Ising model on the hcp lattice, with J₁, J₁′, J₃, J₄, J₅ and h

The infinite hcp lattice consists of the integer points (x, y, z) with x − y ≡ 0 mod 3 for even z and x − y ≡ 1 mod 3 for odd z, with metric R² = x² + xy + y² + 2z². Each site has a spin σ = ±1, and H = Σ J σᵢσⱼ − Σ h σᵢ, counting each pair once, with couplings labelled by symmetry class.

class | R² | example | pairs per site
1 | 3 | (0,0,0) to (1,1,0), Δz = 0 | 3
1′ | 3 | (0,0,0) to (1,0,1), Δz = ±1 | 3
3 | 8 | (0,0,0) to (0,0,2) | 1
4 | 9 | (0,0,0) to (2,1,1), Δz = ±1 | 6
5 | 11 | (0,0,0) to (1,1,2) | 6

Bound the ground-state energy per site, E₀, for (J₁, J₁′, J₃, J₄, J₅, h) = (6, 6, 3, −1, 1, 1), (6, 5, −1, 2, −1, 31), (5, 3, 1, −1, 2, 43) and (4, −2, 2, 1, 1, 13).

With spatial averages M = ⟨σ⟩ and C = ⟨σᵢσⱼ⟩, the energy per site is E = 3J₁C₁ + 3J₁′C₁′ + J₃C₃ + 6J₄C₄ + 6J₅C₅ − hM. An inequality that holds in every state of a small cluster can be averaged over all the cluster's symmetry images. That makes it a linear constraint on these moments in any configuration, periodic or not. Below, a, b, c, … are the values on a cluster's sites, in order, and brackets give the classes of their pairs. Each step adds a constraint that the last optimum violates, and minimizes E again. The steps were picked from a wider search, with the final certificate known.

For (6, 6, 3, −1, 1, 1), E = −M + 18C₁ + 18C₁′ + 3C₃ − 6C₄ + 6C₅. Term by term, E ≥ −52 at the moments (M, C₁, C₁′, C₃, C₄, C₅) = (1, −1, −1, −1, 1, −1).
On the pair a (0,0,0), b (0,0,2) [in class 3], L₁ = ⟨(1−a)(1−b)⟩ = 1 − 2M + C₃ ≥ 0. It was −2 at the last optimum; now linear programming gives E ≥ −51 at (0, −1, −1, −1, 1, −1).
On the equilateral triangle a (0,0,0), b (1,1,0), c (1,0,1) [ab in class 1; ac, bc in 1′], ⟨(a+b+c)²⟩ = 3 + 2C₁ + 4C₁′ ≥ 1, as the sum is odd, so L₂ = 1 + C₁ + 2C₁′ ≥ 0. It was −2; now E ≥ −33 at (0, −1, 0, −1, 1, −1).
On (0,0,0), (−1,2,0), (2,1,1) [ab in 1; ac, bc in 4], (a+b−c)² ≥ 1 gives L₃ = 1 + C₁ − 2C₄ ≥ 0. It was −2; now E ≥ −27 at (0, −1, 0, −1, 0, −1).
On (0,0,0), (1,1,0), (−1,2,0) [all pairs in class 1], (a+b+c)² ≥ 1 gives L₄ = 1 + 3C₁ ≥ 0. It was −2; now E ≥ −23 at (0, −1/3, −1/3, −1, 1/3, −1).
On (0,0,0), (1,0,1), (1,1,2) [ab, bc in 1′; ac in 5], (a+b+c)² ≥ 1 gives L₅ = 1 + 2C₁′ + C₅ ≥ 0. It was −2/3; now E ≥ −19 at (0, −1/3, −1/3, −1, 1/3, −1/3).
On (0,0,0), (2,1,1), (0,0,2) [ac in 3; ab, bc in 4], (a−b+c)² ≥ 1 gives L₆ = 1 + C₃ − 2C₄ ≥ 0. It was −2/3; now E ≥ −52/3 at (1/3, −1/3, −1/3, −1/3, 1/3, −1/3).
On the regular tetrahedron a (2,−1,0), b (0,0,0), c (1,1,0), d (1,0,1) [ab, ac, bc in 1; ad, bd, cd in 1′], ⟨(a+b+c+d−1)²⟩ = 5 − 8M + 6C₁ + 6C₁′ ≥ 1, so L₇ = 2 − 4M + 3C₁ + 3C₁′ ≥ 0. It was −4/3; now E ≥ −17 at (0, −1/3, −1/3, −1, 0, −1/3).
On the tetrahedron a (0,0,0), b (1,1,0), c (1,0,1), d (0,0,2) [ab in 1; ac, bc, cd in 1′; ad in 3; bd in 5], ⟨(a+b+c+d−1)²⟩ = 5 − 8M + 2C₁ + 6C₁′ + 2C₃ + 2C₅ ≥ 1, so L₈ = 2 − 4M + C₁ + 3C₁′ + C₃ + C₅ ≥ 0. It was −2/3, but (0, −1/3, −1/3, −1/3, 1/3, −1/3) still reaches −17.
On a (2,−1,0), b (0,0,0), c (1,1,0), d (1,0,1), e (0,0,2) [ab, ac, bc in 1; ad, bd, cd, de in 1′; be in 3; ae, ce in 5], ⟨(a+b+c+d+e)²⟩ = 5 + 6C₁ + 8C₁′ + 2C₃ + 4C₅ ≥ 1, so L₉ = 2 + 3C₁ + 4C₁′ + C₃ + 2C₅ ≥ 0. It was −4/3; now E ≥ −13 at (0, −1/3, −1/3, −1/3, 1/3, 1/3).
The certificate is E + 13 = (21/8)L₂ + 3L₃ + (7/8)L₄ + (1/4)L₇ + 3L₉, in which no term is negative. From above, a search of periodic cells suggests σ = −1 only where y + 2z ≡ 0, 1 mod 4 (8-site cell). Per cell 16 of 24, 16 of 24, 0 of 8, 16 of 48 and 32 of 48 pairs are antiparallel, and the moments are (0, −1/3, −1/3, 1, 1/3, −1/3), so E₀ = −13.
Relative to the ordering energy (a uniformly random configuration’s energy minus this one’s), 13, the gap went 300%, 292%, 154%, 108%, 77%, 46%, 33%, 31%, 31%, 0, and dropping one constraint reopens it to 27% (L₂), 31% (L₃), 13% (L₄), 2.6% (L₇) or 31% (L₉). The simpler choice of σ = −1 only where x + y ≡ 0 mod 2 (4-site cell, B19 order) has moments (0, −1/3, −1/3, 1, −1/3, −1/3), so the certificate's nonzero term is L₃ = 4/3, and it lies 3·(4/3) = 4 above the lower bound.

For (6, 5, −1, 2, −1, 31), E = −31M + 18C₁ + 15C₁′ − C₃ + 12C₄ − 6C₅. With L₁ to L₉, E ≥ −41 at (1, −1/3, 1, 1, −1, 1).
On (0,0,0), (2,1,1) [in class 4], L₁₀ = ⟨(1−a)(1−b)⟩ = 1 − 2M + C₄ ≥ 0. It was −2; now E ≥ −30 at (0, −1/3, −1/3, 1, −1, 1).
On (0,0,0), (−1,2,0), (1,1,2) [ab in 1; ac, bc in 5], (a+b−c)² ≥ 1 gives L₁₁ = 1 + C₁ − 2C₅ ≥ 0. It was −4/3; now E ≥ −26 at (0, −1/3, −1/3, 1, −1, 1/3).
On the rhombus a (0,0,0), b (1,1,0), c (0,−1,1), d (1,0,1) [ab, cd in 1; ac, ad, bd in 1′; bc in 4], ⟨(a+b+c+d−1)²⟩ = 5 − 8M + 4C₁ + 6C₁′ + 2C₄ ≥ 1, so L₁₂ = 2 − 4M + 2C₁ + 3C₁′ + C₄ ≥ 0. It was −2/3; now E ≥ −68/3 at (0, −1/3, −1/9, 1, −1, 1/3).
On the tetrahedron a (1,0,−1), b (2,2,0), c (0,3,0), d (1,0,1) [bc in 1; ad in 3; ab, ac, bd, cd in 4], ⟨(a+b+c+d−1)²⟩ = 5 − 8M + 2C₁ + 2C₃ + 8C₄ ≥ 1, so L₁₃ = 2 − 4M + C₁ + C₃ + 4C₄ ≥ 0. It was −4/3; now E ≥ −65/3 at (1/3, −1/3, 1/9, 1, −1/3, 1/3).
On a (0,0,0), b (1,1,0), c (−1,2,0), d (0,0,2), e (1,1,2) [ab, ac, bc, de in 1; ad, be in 3; ae, bd, cd, ce in 5], ⟨(a+b+c−d−e)²⟩ = 5 + 8C₁ − 4C₃ − 8C₅ ≥ 1, so L₁₄ = 1 + 2C₁ − C₃ − 2C₅ ≥ 0. It was −4/3; now E ≥ −37/2 at (1/2, 0, 0, 0, 0, 1/2).
On a (1,0,−1), b (1,1,0), c (2,2,0), d (0,3,0), e (1,0,1) [bc, bd, cd in 1; ab, be in 1′; ae in 3; ac, ad, ce, de in 4], ⟨(a+b+c+d+e−2)²⟩ = 9 − 20M + 6C₁ + 4C₁′ + 2C₃ + 8C₄ ≥ 1, so L₁₅ = 4 − 10M + 3C₁ + 2C₁′ + C₃ + 4C₄ ≥ 0. It was −1; now E ≥ −53/3 at (1/3, 1/3, −1/3, 1/3, −1/3, 2/3).
The certificate is E + 53/3 = (2/3)L₁₀ + (5/18)L₁₁ + (40/9)L₁₂ + (8/9)L₁₃ + (49/18)L₁₄ + (5/6)L₁₅. Take σ = −1 only where 2x − z ≡ 0, 2 mod 6 (6-site cell). Per cell 6 of 18, 12 of 18, 2 of 6, 24 of 36 and 6 of 36 pairs are antiparallel, which matches the optimum, so E₀ = −53/3.
Relative to the ordering energy, 53/3, the gap went 132%, 70%, 47%, 28%, 23%, 4.7%, 0, and dropping one constraint reopens it to 1.9% (L₁₀), 0.75% (L₁₁), 20% (L₁₂), 7.5% (L₁₃), 20% (L₁₄) or 4.7% (L₁₅). As C₁′ = −1/3 + (1/3)L₁₀ + (2/9)L₁₁ + (5/9)L₁₂ + (1/9)L₁₃ − (2/9)L₁₄ − (1/3)L₁₅, any configuration within ε of E₀ has −1/3 − (2/5)ε ≤ C₁′ ≤ −1/3 + (4/5)ε.

For (5, 3, 1, −1, 2, 43), E = −43M + 15C₁ + 9C₁′ + C₃ − 6C₄ + 12C₅. With L₁ to L₁₅, E ≥ −173/4 at (3/4, 0, 1/3, 1, 1/2, −1).
On (0,0,0), (1,1,0) [in class 1], L₁₆ = ⟨(1−a)(1−b)⟩ = 1 − 2M + C₁ ≥ 0. It was −1/2; now E ≥ −42 at (1, 1, 1/3, 1, 1, −1).
On (0,0,0), (1,1,2) [in class 5], L₁₇ = ⟨(1−a)(1−b)⟩ = 1 − 2M + C₅ ≥ 0. It was −2; now E ≥ −74/3 at (1/3, −1/3, 1/9, −1/3, 1/3, −1/3).
On a (2,−1,0), b (0,0,0), c (1,1,0), d (1,0,1), e (0,0,2), f (1,1,2) [ab, ac, bc, ef in 1; ad, bd, cd, de, df in 1′; be, cf in 3; ae, af, bf, ce in 5], ⟨(a+b+c+d+e+f−3)²⟩ = 15 − 36M + 8C₁ + 10C₁′ + 4C₃ + 8C₅ ≥ 1, so L₁₈ = 7 − 18M + 4C₁ + 5C₁′ + 2C₃ + 4C₅ ≥ 0. It was −16/9; now E ≥ −214/9 at (1/3, −1/3, 1/9, 5/9, 1/3, −1/3).
On a (1,0,−1), b (2,−1,0), c (0,0,0), d (1,1,0), e (−1,2,0), f (0,−1,1), g (1,0,1), k (−1,1,1), l (0,2,1), m (0,0,2), add these lines, whose means follow the arrows:
  −(b + f) − 4(c + g) − 6(a + d + k + m) − 9(e + l) → −52M
  4(de + kl) + 3(bd + fk) + bc + cd + ce + fg + gk + gl → 20C₁
  4el + 2(ac + gm) + bg + cf + ck + dg + dl + ek − (ab + fm) → 12C₁′
  −3(bk + bl + df + ef) → −12C₄
  3(af + ak + al + bm + dm + em) → 18C₅
  cl + eg − 2dk → 0, in a further class 2, with R² = 6
Over 2¹⁰ states the least sum is −30, so L₁₉ = 15 − 26M + 10C₁ + 6C₁′ − 6C₄ + 9C₅ ≥ 0. It was −4/3; now E ≥ −45/2 at (1/2, 0, 0, 1, 1/3, 0).
The certificate is E + 45/2 = (1/16)L₇ + (41/16)L₁₆ + (3/4)L₁₇ + (9/16)L₁₈ + L₁₉ + (1/8)(1 − C₃). Take σ = −1 only where y + 2z ≡ 0 mod 4 (8-site cell). Per cell 12 of 24, 12 of 24, 0 of 8, 16 of 48 and 24 of 48 pairs are antiparallel, which matches the optimum, so E₀ = −45/2.
Relative to the ordering energy, 45/2, the gap went 92%, 87%, 9.6%, 5.7%, 0, and dropping one constraint reopens it to 0.082% (L₇), 3.4% (L₁₆), 1.7% (L₁₇), 6.7% (L₁₈) or 5.7% (L₁₉). The simpler choice of σ = −1 only where x + y ≡ 0 mod 3 (6-site cell) has moments (1/3, −1/3, 1/9, 1, 1/9, −1/3), so the certificate's nonzero term is L₁₈ = 8/9, and it lies (9/16)·(8/9) = 1/2 above the lower bound.

For (4, −2, 2, 1, 1, 13), E = −13M + 12C₁ − 6C₁′ + 2C₃ + 6C₄ + 6C₅. With L₁ to L₁₉, E ≥ −19 at (0, −1/3, 1, −1, −1/6, −1).
On the sites of L₇, ⟨(a+b+c−d−1)²⟩ = 5 − 4M + 6C₁ − 6C₁′ ≥ 1, so L₂₀ = 2 − 2M + 3C₁ − 3C₁′ ≥ 0. It was −2; now E ≥ −44/3 at (0, −1/3, 1/3, −1/3, −1/3, −1).
On a (2,−1,0), b (0,0,0), c (1,1,0), d (−1,2,0), e (0,−1,1), f (1,0,1), g (−1,1,1), k (2,1,1), l (0,2,1), m (0,0,2), o (1,1,2), add:
  4f + g + l − 2(m + o) − 3(e + k) − 4d − 5(b + c) − 6a → −24M
  5(ab + ac) + 4(bc + bd + cd) + 2(fg + fl) + eg + kl − 2(ef + fk) → 24C₁
  2(be + ck) − 2(bg + cl + dg + dl + fm + fo + gm + lo) − 4(af + bf + cf) → −24C₁′
  2(bm + co) → 4C₃
  3(bk + ce) + 2(de + dk + eo + km) − (ag + al) → 12C₄
  2(am + ao + bo + cm + dm + do) → 12C₅
  3(ae + ak) − (bl + cg) − 4df → 0, in class 2
  4ad − 2(el + gk) → 0, in a further class 4′, with R² = 9
Over 2¹¹ states the least sum is −20, so L₂₁ = 5 − 6M + 6C₁ − 6C₁′ + C₃ + 3C₄ + 3C₅ ≥ 0. It was −10/3; now E ≥ −97/9 at (1/9, −1/3, −1/9, 1, −5/9, −7/9).
On a (1,0,−1), b (2,1,−1), c (0,2,−1), d (2,−1,0), e (0,0,0), f (3,0,0), g (1,1,0), k (−1,2,0), l (2,2,0), m (0,3,0), o (3,−1,1), p (1,0,1), r (−1,1,1), s (2,1,1), t (0,2,1), u (1,3,1), v (1,1,2), add:
  −2(o + r + u) − 3(a + b + c + d + e + f + g + k + l + m + p + s + t + v) → −48M
  2(de + df + dg + eg + ek + fg + fl + gk + gl + gm + km + lm) + ab + ac + bc + op + os + pr + ps + pt + rt + st + su + tu → 36C₁
  −(do + dp + ep + er + fo + fs + gp + gs + gt + kr + kt + ls + lu + mt + mu + pv + sv + tv) → −18C₁′
  4gv + ap + bs + ct → 7C₃
  al + am + be + bk + cd + cf + dr + dt + eo + es + ft + fu + ks + ku + lo + lp + mp + mr → 18C₄
  2(dv + ev + fv + kv + lv + mv) + ao + ar + as + at + bo + bp + bt + bu + cp + cr + cs + cu → 24C₅
Over 2¹⁷ states the least sum is −29, so L₂₂ = 29 − 48M + 36C₁ − 18C₁′ + 7C₃ + 18C₄ + 24C₅ ≥ 0. It was −8; now E ≥ −139/15 at (−1/3, −1/3, 1/15, 1, −1, −13/15).
On a (1,−2,0), b (2,−1,0), c (0,0,0), d (3,0,0), e (1,1,0), f (−1,2,0), g (2,−2,1), k (0,−1,1), l (3,−1,1), m (1,0,1), o (−1,1,1), p (2,1,1), r (0,2,1), s (1,−2,2), t (2,−1,2), u (0,0,2), v (3,0,2), w (1,1,2), β (−1,2,2), add:
  −(a + d + f + s + v + β) − 2(b + c + e + t + u + w) − 4(g + k + l + o + p + r) − 6m → −48M
  4(gk + gl + gm + km + ko + lm + lp + mo + mp + mr + or + pr) + ab + ac + bc + bd + be + ce + cf + de + ef + st + su + tu + tv + tw + uw + uβ + vw + wβ → 66C₁
  −(ag + ak + bg + bl + ck + co + dl + dp + ep + er + fo + fr + gs + gt + ks + ku + lt + lv + ou + oβ + pv + pw + rw + rβ) → −24C₁′
  2(bt + cu + ew) + as + dv + fβ → 9C₃
  2(bo + br + cl + cp + eg + ek + gw + kw + lu + ot + pu + rt) + al + ao + dg + dr + fk + fp + gv + kβ + ls + os + pβ + rv → 36C₄
  at + au + bs + bu + bv + bw + cs + ct + cw + cβ + dt + dw + et + eu + ev + eβ + fu + fw → 18C₅
Over 2¹⁹ states the least sum is −39, so L₂₃ = 13 − 16M + 22C₁ − 8C₁′ + 3C₃ + 12C₄ + 6C₅ ≥ 0. It was −56/15; now E ≥ −35/4 at (103/292, −12/73, 39/146, 55/73, −43/146, −4/73).
The certificate is E + 35/4 = (1/8)L₂₀ + (1/8)L₂₁ + (3/16)L₂₂ + (3/16)L₂₃. Take σ = −1 only at (2,−1,0), (0,0,0), (4,1,0), (0,3,0), (1,4,0), (1,7,0), (0,−1,1), (1,0,1), (4,0,1), (−2,3,1), (1,3,1), (0,5,1), with periods (0,0,2), (4,4,0), (−4,8,0) (32-site cell). Per cell 60 of 96, 36 of 96, 0 of 32, 120 of 192 and 120 of 192 pairs are antiparallel, and the moments are (1/4, −1/4, 1/4, 1, −1/4, −1/4), so E₀ = −35/4.
Relative to the ordering energy, 35/4, the gap went 117%, 68%, 23%, 5.9%, 0, and dropping one constraint reopens it to 0.62% (L₂₀), 4.1% (L₂₁), 12% (L₂₂) or 5.9% (L₂₃). The simpler choice of σ = −1 only where x + y ≡ 0 mod 3 (6-site cell) has moments (1/3, −1/3, 1/9, 1, 1/9, −1/3), so the certificate's nonzero terms are L₂₁ = 2/3 and L₂₃ = 16/9, and it lies (1/8)·(2/3) + (3/16)·(16/9) = 5/12 above the lower bound.

The searches whose results were kept took 4 s.